An entropy bound for a polygonal well

A particle in the plane has H = −∇² + N² (ħ²/2m = 1), where N = max[2y − 3x, −3x − 3y, −3y, 6x − y, 3x + y]. Enclose its lowest energy E₀.

Bounds are rounded outwards (lower ones down, upper ones up). Percentage gaps come from the rounded numbers as printed.

Cut the polygon N ≤ 1 into triangles from the origin. The polygon's sides are
  2y − 3x = 1 from (1/9, 2/3) to (−1/3, 0): area 1/9, |∇N|² = 13
  −3x − 3y = 1 from (−1/3, 0) to (0, −1/3): area 1/18, |∇N|² = 18
  −3y = 1 from (0, −1/3) to (1/9, −1/3): area 1/54, |∇N|² = 9
  6x − y = 1 from (1/9, −1/3) to (2/9, 1/3): area 1/18, |∇N|² = 37
  3x + y = 1 from (2/9, 1/3) to (1/9, 2/3): area 1/18, |∇N|² = 10
So its area is A = 1/9 + 1/18 + 1/54 + 1/18 + 1/18 = 8/27, and |∇N|² has the mean μ = (13/9 + 1 + 1/6 + 37/18 + 5/9)/(8/27) = 141/8.

The logarithmic Sobolev inequality and Gibbs's principle give βE₀ ≥ 2 + ln(πβ/Z) for every β > 0, where Z = ∫exp(−βN²) = A/β. The best β makes the right side 2. The logarithmic Sobolev bound is E₀ ≥ 2√(π/A) = 2√(27π/8) = 3√6·√π/2 > 6.51.

The state exp(−aN²/2) has the energy μa + 1/a. The best width of the trial state gives E₀ ≤ 2√μ = 2√(141/8) = √282/2 < 8.40.

So 6.51 ≤ E₀ ≤ 8.40, a gap of 23% of the upper bound. A grid gives about 7.12 (uncertified).